Relaxation rate of a birth–death process with pairwise autocatalysis

A count n = 0, 1, 2, … rises by one at rate b(n) = 8 + 0.5n(n − 1) (inflow + pairwise autocatalysis) and falls by one at rate d(n) = 0.25n + 0.05n(n − 1)(n − 2) (decay + three-body loss). Bound the generator's gap Δ, with no cut-off on n.

Bounds are rounded outwards (lower ones down, upper ones up), and the constant B in Hardy's inequality is rounded up. Percentages come from the printed bounds.

For any observable f, the differences f(n+1) − f(n) decay under a tridiagonal matrix whose row n is −d(n), a(n) = b(n) + d(n+1), −b(n+1). Constants drop out, so its lowest level is Δ. A positive trial vector with successive ratios v(n) gives Chen's Barta-type bound Δ ≥ inf κ(n), κ = a(n) − d(n)/v(n−1) − b(n+1)v(n).
With v = 1, κ = 0.15n² − 1.15n + 0.25, and runs 0.25, −0.75, −1.45, −1.85, −1.95, −1.75, −1.25, …. Its least value is at n = 4, and gives no bound.

From π(n+1)/π(n) = b(n)/d(n+1), the equilibrium π runs 1.7×10⁻⁷, 5.5×10⁻⁶, 0.000088, 0.00076, 0.0038, 0.012, 0.030, 0.056, 0.087, 0.114, 0.130, 0.132, 0.120, 0.100, 0.076, 0.054, 0.035, 0.022, 0.013, 0.0069, 0.0035, …, with median 11. Hardy's inequality gives Δ ≥ 1/(4B), where B is the largest product of a tail's probability and the resistance Σ1/(πb) between it and the median. From the unrounded π, the largest on each side are 5.70×10⁻⁶ × 24022 for n ≤ 1 and 0.214 × 0.349 for n ≥ 14. So Δ ≥ 1/(4 × 0.137) ≥ 1.82.

To force κ ≥ x, take p(n) = b(n+1)v(n) from the pivots p(n) = a(n) − x − b(n)d(n)/p(n−1):
n | b | d | a | p at x = 4.3, rounded down | at 4.5, up
0 | 8 | 0 | 8.25 | 3.95 | 3.75
1 | 8 | 0.25 | 8.5 | 3.69 | 3.47
2 | 9 | 0.5 | 10.05 | 4.53 | 4.26
3 | 11 | 1.05 | 13.2 | 6.35 | 5.99
4 | 14 | 2.2 | 18.25 | 9.09 | 8.61
5 | 18 | 4.25 | 25.5 | 12.7 | 12.2
6 | 23 | 7.5 | 35.25 | 17.3 | 16.7
7 | 29 | 12.25 | 47.8 | 22.9 | 22.1
8 | 36 | 18.8 | 63.45 | 29.5 | 28.4
9 | 44 | 27.45 | 82.5 | 37.2 | 35.5
10 | 53 | 38.5 | 105.25 | 46 | 43.3
11 | 63 | 52.25 | 132 | 56.1 | 51.5
12 | 74 | 69 | 163.05 | 67.7 | 59.5
13 | 86 | 89.05 | 198.7 | 81.2 | 65.5
14 | 99 | 112.7 | 239.25 | 97.5 | 64.5
15 | 113 | 140.25 | 285 | 118 | 34.8
16 | 128 | 172 | 336.25 | 145 | −300
17 | 144 | 208.25 | 393.3 | – | –
As p(16) ≥ b(17), continue with v = 1. Then κ(17 + j) − 4.3 ≥ 0.15j² + 3.95j + 19.75 ≥ 0, so Δ ≥ 4.3. The pivot −300 shows that a finite block has a level at or below 4.5, so Δ ≤ 4.5.

The same two tests, with x optimized:
pivots kept | tail v | Δ ≥ | Δ ≤ | width over the best upper bound | seconds
4 | 1 | none | 5.90 | – | 0.05
7 | 1 | none | 5.30 | – | 0.05
11 | 1 | 1.79 | 4.83 | 69% | 0.05
15 | 1 | 4.19 | 4.52 | 7.5% | 0.04
19 | 1 | 4.3853 | 4.407 | 0.49% | 0.04
22 | 1 | 4.39226 | 4.3942 | 0.044% | 0.04
26 | 1 | 4.39275 | 4.39280 | 0.0011% | 0.05

So 4.39275 ≤ Δ ≤ 4.39280, a width of 0.0011% of the upper bound. Hardy reaches 41% of that bound. The test function n has ⟨b⟩/Var n ≈ 69.5/9.13, about 1.73 times that bound (uncertified).